Sums of squares for a spin-½ chain with XX, XZ and Z terms

Each site n ∈ ℤ has a spin ½, with Pauli matrices Xₙ, Yₙ, Zₙ, and

H = Σₙ [XₙXₙ₊₁ − 2 XₙZₙ₊₁ + Zₙ].

Bound the ground-state energy per site, e, by writing H as a constant plus squares.

Bounds are rounded outwards (lower ones down, upper ones up). Gaps come from the printed numbers.

Term by term, e ≥ −4. Anticommuting terms do better: (X₁X₂ − 2X₁Z₂ + Z₁)² = 6, so e ≥ −√6 ≥ −2.450.

A square A†A has a nonnegative mean, and a Pauli string's lies in [−1, 1]. Write ≃ for equality once summed over translates.
A = 8X₂ − 3iY₂ + 4X₃ − 5Z₃ + 3iX₁Y₂ + 2X₃Z₄ − 2X₁Z₃ has A†A = 131 + 2X₁ + 48Z₂ + 16Z₄ − 48X₁Z₂ + 64X₂X₃ − 80X₂Z₃ − 32X₁X₂Z₃ + 32X₂X₃Z₄ ≃ 131 + 2X₁ + 64Z₁ + 64X₁X₂ − 128X₁Z₂.
The summand of H is then ≃ 0.015625 A†A − 2.046875 − 0.03125 X₁, so e ≥ −2.046875 − 0.03125 = −2.078125.

Matrix-product states of bond dimension χ give e ≤ −1.953 (χ = 2) and −1.954 (χ = 4 to 32). The best product state found has −1.804, which puts the correlation energy at about 0.150. Gaps to −1.954 below are fractions of that.

A semidefinite program finds the best squares built from all strings, of limited length, in a window of sites, with leftover terms of H bounded by their size:

most factors | most sites spanned | window | strings | e ≥ | gap | time
1 | 1 | 4 | 13 | −2.396 | 295% | 0.02 s
1 | 1 | 12 | 37 | −2.389 | 290% | 0.04 s
2 | 2 | 4 | 40 | −2.015 | 41% | 0.04 s
2 | 2 | 10 | 112 | −1.981 | 18% | 0.5 s
2 | 3 | 6 | 100 | −1.977 | 15% | 0.3 s
3 | 3 | 4 | 112 | −2.015 | 41% | 0.2 s
3 | 3 | 6 | 208 | −1.976 | 15% | 3 s
2 | 3 | 10 | 184 | −1.969 | 10% | 3 s

So −1.969 ≤ e ≤ −1.954. The lower bound comes from the row (2, 3, 10), by a separate certificate that is not printed. The row (2, 3, 6) falls from −1.977 to −1.979 when the squares may not use Xₙ anywhere, −1.979 without Yₙ, −1.979 without XₙYₙ₊₁, −1.979 without Zₙ, −1.979 without XₙXₙ₊₁, −1.978 without XₙZₙ₊₁, −1.978 without YₙXₙ₊₁ and −1.978 without the identity. Other strings, which it uses no more than these, were not tested.

uncertified mean | best row's optimum | trial state
XₙXₙ₊₁ | −0.378 | −0.381
XₙZₙ₊₁ | 0.533 | 0.525
Zₙ | −0.526 | −0.524
Xₙ | −0.285 | −0.283